Two electrons in a double well, in one dimension

Two electrons (ħ = m = 1) move in the continuum on the whole line, in the potential v(x) = −2 exp(−(x + 1.25)²/0.5625) − 3 exp(−(x − 1.25)²/0.5625). They have the softened Coulomb repulsion w(r) = 2/√(r² + 0.25). E is the lowest singlet, and E′ the lowest triplet.

Bounds, including those on v, orbital energies and Onsager's cost, are rounded outwards (lower ones down, upper ones up). Gaps come from the printed numbers.

Cutting the line at ±8 with Neumann conditions can only lower E, and v ≥ −0.001 outside. With one or two electrons out there, their repulsion dropped and the rest bounded as below, the energy is at least −1.712 − 0.001 = −1.713 or −2 × 0.001 = −0.002. So a lower bound for |x| < 8 holds on the whole line, up to −1.713.

Inside the cuts, orbitals 1 to 5 have energies of at least −1.712, −0.992, −0.023, 0.028, 0.079. Dropping w gives E ≥ −2 × 1.712 = −3.424.

Onsager: w is positive definite, so the two electrons with countercharges 0.3 and 0.6 at −1.25 and 1.25 have energy ≥ 0, self-terms included. In place of their repulsion, v gains 0.3w(|x + 1.25|) + 0.6w(|x − 1.25|), at a cost of ½(2 + 0.3² + 0.6²)w(0) + 0.18w(2.5) ≤ 5.042. The new levels inside the cuts give E ≥ 2 × 0.268 − 5.042 = −4.506, worse than dropping w.

A preliminary trial state gives E ≤ −1.89. Bazley's inequality w ≥ P[P(w + c)⁻¹P]⁻¹P − c holds for any projection P and shift c > 0. If P keeps the orbital products with energy under the cutoff −1.89 + c, all others stay at or above −1.89, and a finite matrix gives the bound. For the orbitals (1,1) alone, ⟨w⟩ ≈ 2.753 would become 1/0.3707 − 0.3 ≈ 2.398 at c = 0.3. The cutoff −1.59 keeps six singlets and gives −1.908. The best trial state's main configurations in the first eight orbitals have these uncertified weights.
orbitals | energy | in that matrix's lowest state | in the best trial state (hard-wall orbitals)
(1,2) | −1.712 − 0.992 = −2.704 | 0.8765 | 0.8682
(1,1) | −2 × 1.712 = −3.424 | 0.0725 | 0.0706
(1,3) | −1.712 − 0.023 = −1.735 | 0.0200 | 0.0250
(2,2) | −2 × 0.992 = −1.984 | 0.0222 | 0.0205
(2,3) | −0.992 − 0.023 = −1.015 | left out | 0.0043
(1,5) | −1.712 + 0.079 = −1.633 | 0.0080 | 0.0041
(1,4) | −1.712 + 0.028 = −1.684 | 0.0008 | 0.0024
all others | – | under 0.0005 | 0.0049

Rayleigh–Ritz with walls at ±8 gives upper bounds, and gaps are relative to w's effect, 1.53.
c | cutoff | Neumann states | lower | upper | gap | time
0.3 | −1.59 | 6 | −1.908 | −1.871 | 2.4% | 30 ms
1.5 | −0.39 | 16 | −1.8981 | −1.8952 | 0.19% | 30 ms
3 | 1.11 | 47 | −1.89766 | −1.89735 | 0.020% | 30 ms
10 | 8.11 | 201 | −1.897595 | −1.897580 | 0.00098% | 50 ms
At the fixed cutoff 1.11, c = 0.15 gives −1.898227, c = 1.5 gives −1.897798, c = 3 gives −1.897660 and c = 3.3 gives only the omitted states' 1.11 − 3.3 = −2.19. Altogether −1.897595 ≤ E ≤ −1.897580.

The same method encloses the other state.
state | bound without w (inside the cuts) | main orbitals and weight | lower | upper | minus E
lowest triplet | −2.704 | (1,2), 97% | −1.8877904 | −1.8877838 | [0.0097896, 0.0098112]

Other repulsions give:
w | E | E′ − E (≥ 0 by Lieb–Mattis)
0.2/√(r² + 0.25) | [−3.15210, −3.15209] | [0.53498, 0.53500]
0.5/√(r² + 0.25) | [−2.76921, −2.76919] | [0.27949, 0.27953]
1/√(r² + 0.25) | [−2.33759, −2.33757] | [0.05447, 0.05450]
3/√(r² + 0.25) | [−1.72, −1.51] | [0, 0.21]